Magnetization steps of spins 1 on an elongated pentagonal pyramid

All 11 sites have spin s = 1. H = Σ J Sᵢ·Sⱼ over 20 bonds:
J = 1 on the path 1–2–…–5, the path 6–7–…–10, 1–5, 1–6, 1–11, 2–7, 2–11, 3–8, 3–11, 4–9, 4–11, 5–10, 5–11, 6–10
Bound the lowest energy E(S) of each total spin. With M the total Sᶻ, which M are provably the ground state's in H − hM?

Bounds on E(S) are rounded outwards (lower ones down, upper ones up), and the largest ε is rounded up. Gaps, steps and percentages come from the printed numbers.

The polarized state has E(11) = 20×1 = 20. A magnon Σ uᵢS⁻ᵢ lowers this by ε if εuᵢ = Σⱼ J sⱼ(uᵢ − uⱼ). Here Σⱼ J sⱼ is 4 on {1…5}, 3 on {6…10} and 5 on {11}, which leads to ε(ε − 4)⁴(ε² − 8ε + 11)³ = 0. The largest ε is the top root of ε² − 8ε + 11, just under 6.2361 (3-fold). With each spin split into 2s spins 1/2, magnons are bosons whose hard cores and SᶻSᶻ repulsion (J > 0) only raise the energy, so E(11 − k) ≥ 20 − 6.2361k, and ε is the saturation field.

For S = 2, split H − 2.5M into solvable pieces, whose minima add up to a lower bound. S(A) sums the spins on the sites A, and a ⊗ b → c gives the sizes of two spins and of their sum. M′ is a piece's own M:
  0.5 S₆·S₇ − 0.5M′ is least at 1 ⊗ 1 → 0: 0.5×(−2) − 0.5×0 = −1; likewise S₆·S₁₀, S₇·S₈, S₈·S₉ and S₉·S₁₀
  0.25 S(1,2,11)² − 0.5M′ is least at spin 0: 0.25×0 − 0.5×0 = 0; likewise S(1,5,11)², S(2,3,11)², S(3,4,11)² and S(4,5,11)²
  0.5 S(1,7)·S(2,6) − 0.75M′ is least at 2 ⊗ 2 → 1: 0.5×(−5) − 0.75×1 = −3.25; likewise S(1,10)·S(5,6), S(2,8)·S(3,7), S(3,9)·S(4,8) and S(4,10)·S(5,9)
Bonds in several pieces get their full J: 2×0.5 = 1 on 1–2, 1–6, 1–11, 6–7 (and bonds equivalent by symmetry). The pieces' fields total 2×0.75 + 2×0.5 = 2.5 on 1…10; 5×0.5 = 2.5 on 11. Subtract the squares' s(s+1) terms, 7.5. The sum is −5×1 − 5×3.25 − 7.5 = −28.75, so at M = S, E(S) ≥ −28.75 + 2.5S.

A moment bound minimizes ⟨H⟩ requiring only ⟨O†O⟩ ≥ 0 for spin polynomials O of a given degree (at degree 3, scalars and vectors on connected sites), and that S² acts as S(S+1) in the moments used. From degree 2 it also uses two facts about a sector's lowest state: ⟨[H, Sᵢ·Sⱼ×Sₖ]⟩ = 0, and ⟨[O, [H, O]]⟩ ≥ 0 for O = Σ c Sᵢ·Sⱼ. At S = 2 the sizes are 9 (<0.1 s), 189 (0.2 s) and 1233 (2 s) moments. Certified bounds on E(S), with the pieces retuned for each S:
S | multiplets | magnons ≥ | pieces ≥ | degree 1 ≥ | degree 2 ≥ | degree 3 ≥ | trial ≤
10 | 10 | 13.763 | 12.619 | 2.869 | 13.397 | 13.737 | 13.764
9 | 55 | 7.527 | 5.833 | −2.709 | 7.419 | 7.730 | 8.010
8 | 209 | 1.291 | 0.000 | −7.717 | 2.041 | 2.395 | 2.768
7 | 605 | −4.945 | −5.000 | −12.155 | −2.737 | −2.352 | −1.869
6 | 1397 | −11.181 | −10.000 | −16.026 | −6.917 | −6.528 | −6.013
5 | 2640 | −17.417 | −15.000 | −19.328 | −10.497 | −10.125 | −9.535
4 | 4125 | −23.653 | −18.334 | −22.064 | −13.476 | −13.134 | −12.535
3 | 5313 | −29.889 | −21.250 | −24.234 | −15.847 | −15.532 | −14.988
2 | 5500 | −36.125 | −23.750 | −25.837 | −17.608 | −17.293 | −16.864
1 | 4213 | −42.361 | −25.000 | −26.872 | −18.758 | −18.409 | −18.258
0 | 1585 | −48.598 | −25.000 | −27.306 | −19.251 | −18.809 | −18.478

Relative to the spectrum's width, about 20 + 18.478 = 38.478, the worst gaps to the trial energies are 78% for magnons (at S = 0), 18% for pieces (at S = 2), 28% for degree 1 (at S = 10), 2.5% for degree 2 (at S = 5) and 1.6% for degree 3 (at S = 4).

M = S is lowest wherever its trial energy − hS is below the lower bound − hS′ of every other spin S′. That proves these steps below saturation:
  M = 0 between h = 0 and −18.409 + 18.478 = 0.069
  M = 1 between h = −18.258 + 18.809 = 0.551 and −17.293 + 18.258 = 0.965
  M = 9 between h = 8.01 − 2.395 = 5.615 and 13.763 − 8.01 = 5.753
  M = 10 between h = 13.764 − 7.73 = 6.034 and 20 − 13.764 = 6.236
The widest of these, at 1/11 of the full M, spans 6.6% of the saturation field. The table leaves M = 2, 3, 4, 5, 6, 7 and 8 undecided.